Cutting a C₁₂H₁₀ hydrocarbon with one pentagon and one hexagon into fragments: lower bounds in the extended Hubbard model

The molecule is C₁₂H₁₀, with the SMILES C=C1C=C2C(=C)C=CC(=C)C2=C1. Its 12 carbons, numbered in that order, have one π orbital each, and the 13 bonds are 1–2–3–4–5–6, 7–8–9–10, 11–12, 2–12, 4–11, 5–7 and 9–11. The Hamiltonian is H = −t Σ hᵢⱼ + U Σ nᵢ↑nᵢ↓ + V Σ (nᵢ − 1)(nⱼ − 1), where hᵢⱼ = Σσ (c†ᵢσ cⱼσ + h.c.) hops along a bond. Here t = 1, U = 4 and V = 1.5 on the bonds, so energies are in units of t.

We bound E₀, the lowest energy of this finite lattice model with 12 π electrons, using interacting pieces of at most six atoms.

Bounds are rounded outwards (lower ones down, upper ones up, after a tiny safety margin that can shift even round values). Gaps and percentages come from the printed numbers.

From above, the best determinant found, which breaks spin symmetry with |n↑ − n↓| up to 0.78, gives −7.726 and a Lanczos vector of spin 0 over 853,776 determinants gives E₀ ≤ −9.036, with a hopping energy of −13.4. For a lower bound, put xᵢ = nᵢ − 1 and qᵢ = xᵢ²/2. Since Σxᵢ = 0, the on-site terms equal 4Σqᵢ, and any multiple μΣxᵢ can be subtracted. If H is cut into pieces, E₀ is at least the sum of their lowest eigenvalues, each taken over all electron numbers N and spins S (Anderson's bound).

Start with the bonds. Each term is shared equally among those of the 13 pieces that contain it. Here μ = 0. Like pieces share a row.

piece | how many | N, S | energy ≥
−h₁₂ + 4q₁ + (4/3)q₂ + (3/2)x₁x₂ | 3 | 2, 0 | −1.5001
−h₂₃ + (4/3)q₂ + 2q₃ + (3/2)x₂x₃ | 6 | 2, 0 | −1.9185
−h₄₅ + (4/3)(q₄ + q₅) + (3/2)x₄x₅ | 3 | 2, 0 | −2.0851
−h₇₈ + 2(q₇ + q₈) + (3/2)x₇x₈ | 1 | 2, 0 | −1.7656

So E₀ ≥ −3×1.5001 − 6×1.9185 − 3×2.0851 − 1.7656 = −24.0322. The pieces' ground states disagree: ⟨q₅⟩ is 0.180 in {5, 6} but 0.260 in {4, 5} (the symmetry-averaged trial state has 0.169). Moving a little of a term to the piece where it contributes the higher energy raises the sum.

The next table tunes the shares, then adds a free-electron piece that spans the whole graph (its minimum is −Σ|one-electron levels|), and then lets overlapping pieces trade terms Sᵢ·Sⱼ, xᵢxⱼ and longer hops that cancel in the sum. Each entry has its own tuned μ. A piece that lies inside a larger one is dropped. A linking piece is a bond that those rings miss, with its neighbours if that makes at most six.

pieces | how many | atoms in each | equal | tuned | free piece | trades | gap/hopping energy | seconds
bonds | 13 | 2 | −24.04 | −23.85 | −14.40 | −14.40 | 40% | 1.4
stars (an atom and its neighbours) | 9 | 3–4 | −12.69 | −10.59 | −10.58 | −10.48 | 11% | 1.9
connected triples | 19 | 3 | −14.91 | −13.29 | −12.12 | −11.97 | 22% | 2.9
pentagons and hexagons with linking pieces | 5 | 4–6 | −12.86 | −10.64 | −10.49 | −10.33 | 9.7% | 10
connected sets of four | 30 | 4 | −14.87 | −10.57 | −10.55 | −10.17 | 8.5% | 19
bonds with all their neighbours | 10 | 4–6 | −12.53 | −10.21 | −10.21 | −9.62 | 4.4% | 23

For the bonds with all their neighbours, the three steps remove 66%, 0% and 17% of the equal shares' gap. The connected sets of four end above the pentagons and hexagons with linking pieces, although the latter have up to six atoms.

Here is a whole certificate on the bonds with all their neighbours, with the shares from the column “tuned” rounded. Here μ = 0. One piece is left with no terms. Copies are images under the symmetry (3↔12, 4↔11, 5↔9, 6↔10, 7↔8). A piece's slack is its mean in the symmetry-averaged trial state less its bound.

piece | copies | N, S | energy ≥ | slack
−0.5h₁₂ − 0.6h₂₃ − 0.35h₂,₁₂ − 0.2h₃₄ + 2q₁ + 1.95q₂ + 2.15q₃ + 0.3q₁₂ + 0.75x₁x₂ + 0.85x₂x₃ + 0.45(x₂x₁₂ + x₃x₄) | 2 | 5, 1/2 | −1.290 | 0.209
−0.05h₂₃ − 0.4h₃₄ − 0.2(h₄₅ + h₄,₁₁) + 0.05q₂ + 1.1q₃ + 1.4q₄ + 0.1(q₅ + q₁₁) + 0.2x₂x₃ + 0.4x₃x₄ + 0.25x₄x₅ + 0.3x₄x₁₁ | 2 | 5, 1/2 | −0.670 | 0.105
−0.15(h₃₄ + h₅₆) − 0.2h₄₅ − 0.1(h₄,₁₁ + h₅₇) + 0.1q₃ + 0.95q₄ + 0.55q₅ + 0.65q₆ + 0.05q₁₁ + 0.25x₃x₄ + 0.3x₄x₅ + 0.2(x₄x₁₁ + x₅x₆) + 0.1x₅x₇ | 2 | 5, 1/2 or 7, 1/2 | −0.565 | 0.074
−0.25(h₃₄ + h₁₁,₁₂) − 0.2(h₄₅ + h₉,₁₁) − 0.4h₄,₁₁ + 0.35(q₃ + q₁₂) + 1.55(q₄ + q₁₁) + 0.05(q₅ + q₉) + 0.4(x₃x₄ + x₁₁x₁₂) + 0.25(x₄x₅ + x₉x₁₁) + 0.5x₄x₁₁ | 1 | 6, 0 | −0.996 | 0.160
−0.4h₄₅ − 0.85h₅₆ − 0.9h₅₇ − 0.5h₇₈ − 0.05q₄ + 3.3q₅ + 3.35q₆ + 3.5q₇ + 0.5q₈ + 0.7x₄x₅ + 1.3x₅x₆ + 1.4x₅x₇ + 0.75x₇x₈ | 2 | 4, 0 or 6, 0 | −2.108 | 0.146

So E₀ ≥ −2×1.290 − 2×0.670 − 2×0.565 − 0.996 − 2×2.108 = −10.262. The slacks of all copies add up to 1.228, which is this certificate's gap up to rounding, and 34% of that lies in the piece on {1, 2, 3, 4, 12} and its image. The best entry in the table of all the cuts gives −9.62 ≤ E₀ ≤ −9.036.